Moment hierarchy for the spin-1/2 Heisenberg model on a four-coordinated tetragonal net, J = (1, 1)

Spins 1/2 sit on an infinite four-coordinated tetragonal net. Its 3D cell has eight sites (A1 to A8), and A6(−1,0,1) is A6 shifted by (−1,0,1) cells. Each cell's 16 bonds form two symmetry classes:
class 1, J₁ = 1: A1–A4, A1–A6(−1,0,1), A2–A3, A2–A5(0,−1,3), A3–A7(0,−1,−1), A4–A8(−1,0,−1), A5–A7, A6–A8(0,0,2) (making chains)
class 2, J₂ = 1: A1–A2, A1–A2(0,0,−1), A3–A6, A3–A6(0,0,−1), A4–A5, A4–A5(0,0,1), A7–A8, A7–A8(0,0,1) (making chains)
H = Σ J Sᵢ·Sⱼ counts each bond once, with ħ = 1. Bound the ground-state energy per site, e.

Bounds and proved ranges are rounded outwards (lower ends down, upper ends up), and a tiny safety margin can shift even round values. Gaps and percentages come from the printed numbers.

Let c₁, c₂ be the means of ⟨S·S⟩ over each class. Then e = c₁ + c₂. Squares give a first bound. Their four-spin terms cancel by S×S = iS, and an unbonded pair is given its extreme S·S.
Let S be A1's spin, and L₁ the sum over A4, A6(−1,0,1) and L₂ the sum over A2, A2(0,0,−1). For U = −3S − 0.5 L₁ − 0.5 L₂ + iS×(L₁ + L₂) and V = 1.5 + S·(L₁ + L₂),
  0 ≤ U†·U + V² = 9 + 10S·L₁ + 10S·L₂ + L₁² + 2L₁·L₂ + L₂².
On average S·L₁ = 2c₁, S·L₂ = 2c₂, L₁² ≤ 2, L₁·L₂ ≤ 1 and L₂² ≤ 2, so 20c₁ + 20c₂ ≥ −15.
Multiplying by 0.05 gives e ≥ −0.7500.

Any state bounds e from above. These repeat a unit along the given cell vectors, perhaps with commuting or disjoint gates on top, so that interval arithmetic can evaluate them on the infinite lattice.
optimized unit | repeated by | e ≤
eight unentangled spins | (1,0,0) (0,1,0) (0,0,1) | −0.5 + 10⁻⁶
eight spins with 16 commuting gates exp(−iθSᶻSᶻ), one a bond, in local axes | (1,0,0) (0,1,0) (0,0,1) | −0.6394
one 16-site cluster | (1,0,0) (0,1,1) (0,0,2) | −0.5989
one 16-site cluster joined by four 4-site gates | (1,0,1) (0,1,1) (0,0,2) | −0.6505

The matrix ⟨P†Q⟩ over any list of operators is positive semidefinite in every state. A ground state averaged over symmetries keeps its energy, so entries can be equated under translations and 16 point operations, and many vanish or coincide by spin symmetries and time reversal. Optimizing over the remaining entries, or moments, is a semidefinite program, whose dual certificate is verified in interval arithmetic. The list is centred on A1, with 1 included, and reach is the sum of an operator's sites' distances from the centre, in bonds. For example, with A1, A4, A2 as sites 0 to 2, the matrix's real part, summed over components, includes
P \ Q | S₀ | S₁ | S₂ | iS₀×S₁ | iS₀×S₂
S₀ | 3/4 | c₁ | c₂ | −c₁ | −c₂
S₁ | c₁ | 3/4 | ⟨S₁·S₂⟩ | c₁ | 0
S₂ | c₂ | ⟨S₁·S₂⟩ | 3/4 | 0 | c₂
iS₀×S₁ | −c₁ | c₁ | 0 | 3/8 − (1/2)c₁ | (1/2)⟨S₁·S₂⟩
iS₀×S₂ | −c₂ | 0 | c₂ | (1/2)⟨S₁·S₂⟩ | 3/8 − (1/2)c₂

rung | operators added (how many) | moments | e ≥ | relative gap to −0.6505 | uncertified c₁, c₂ | seconds
1 | Sᵢ to reach 1 (5) | 6 | −1.5001 | 131% | −0.75, −0.75 | <0.1
2 | Sᵢ to reach 3 (47) | 140 | −1.5001 | 131% | −0.75, −0.75 | <0.1
3 | Sᵢ·Sⱼ on bonds to reach 5 (52) | 380 | −1.0001 | 54% | −0.50, −0.50 | <0.1
4 | Sᵢ×Sⱼ on bonds to reach 3 (16) | 464 | −0.7070 | 8.7% | −0.35, −0.35 | 0.2
5 | rank-2 SᵢSⱼ on bonds to reach 3 (16) | 464 | −0.7070 | 8.7% | −0.35, −0.35 | 0.2
6 | products of spins two steps apart to reach 2 (54) | 926 | −0.6923 | 6.4% | −0.35, −0.35 | 0.6
7 | three-spin products to reach 3 (72) | 1388 | −0.6881 | 5.8% | −0.34, −0.34 | 2
8 | Sᵢ to reach 4 (111); Sᵢ·Sⱼ on bonds to reach 7 (136); Sᵢ×Sⱼ on bonds to reach 5 (52); rank-2 SᵢSⱼ on bonds to reach 5 (52) | 4256 | −0.6806 | 4.6% | −0.34, −0.34 | 33
Rank 2 is the symmetric traceless part of the tensor product, and pairs two steps apart get all three products. Three-spin products live on connected triples, as Sᵢ(Sⱼ·Sₖ) and Sᵢ·(Sⱼ×Sₖ). The levels of a three-arm star require c₁ + 2c₂ ≥ −1.25, but rungs 1, 2 and 3 have −2.25, −2.25 and −1.50. Rung 4 has −1.05.

Starting from rung 7's −0.6881, each group of operators is either dropped or extended by one shell, and the extensions' gains were used to choose rung 8:
operators | e ≥ if dropped | next reach (how many) | moments | e ≥ if extended
Sᵢ | −0.6959 | 4 (111) | 2528 | −0.6864
Sᵢ·Sⱼ on bonds | −0.6881 | 7 (136) | 2336 | −0.6880
Sᵢ×Sⱼ on bonds | −0.6955 | 5 (52) | 2168 | −0.6837
rank-2 SᵢSⱼ on bonds | −0.6881 | 5 (52) | 2168 | −0.6881
products of spins two steps apart | −0.6910 | not run | – | –
three-spin products | −0.6923 | 5 (120) | 3011 | −0.6878
Dropping Sᵢ costs most, 0.0078 or 21% of that rung's gap. Of the extensions that were run, that of Sᵢ×Sⱼ on bonds gains most, 0.0044 or 12% of that rung's gap. Adding Sᵢ·Sⱼ on bonds gained 0.5 at first, but none of that is lost by dropping them now.

Rung 8 raises the −0.7500 worked out above to −0.6806, with a separate certificate that isn't printed. So −0.6806 ≤ e ≤ −0.6505, which is 0.1505 to 0.1806 below the unentangled state's −0.5. Quantum Monte Carlo on 1536 sites at temperature 1/40 gives an uncertified −0.6544 ± 0.0001, 87% of the way from the lower bound to the upper. Minimizing and maximizing a mean under rung 7 and e ≤ −0.6505 bounds it too.
symmetry-averaged mean | rung 8, uncertified | best trial state | proved range
c₁ | −0.339 | −0.324 | −0.426 to −0.224
c₂ | −0.341 | −0.326 | −0.426 to −0.224
S·S on A1–A1(0,0,1) (2 steps) | 0.193 | not run | 0.025 to 0.248
S·S on A1–A3 (2 steps) | 0.191 | not run | 0.092 to 0.245
S·S on A1–A4(0,0,1) (3 steps) | −0.194 | not run | −0.366 to 0.065
S·S on A1–A2(0,0,1) (3 steps) | −0.177 | not run | −0.370 to 0.176
S·S on A1–A1(0,0,2) (4 steps) | 0.181 | not run | not run

At other values of J₂, rung 7 and a state with commuting gates, its repeating unit and angles chosen afresh for each row, give these bounds, beside the rung's uncertified means:
J₂ | e ≥ | e ≤ | relative gap | c₁ | c₂ | S·S on A1–A1(0,0,1)
0.25 | −0.4885 | −0.4439 | 10% | −0.45 | −0.15 | 0.13
0.5 | −0.5387 | −0.4973 | 8.3% | −0.42 | −0.24 | 0.17
0.75 | −0.6070 | −0.5634 | 7.7% | −0.38 | −0.30 | 0.19
1.25 | −0.7779 | −0.7224 | 7.7% | −0.31 | −0.37 | 0.21
1.5 | −0.8738 | −0.8102 | 7.8% | −0.28 | −0.39 | 0.21
2 | −1.0772 | −0.9947 | 8.3% | −0.24 | −0.42 | 0.21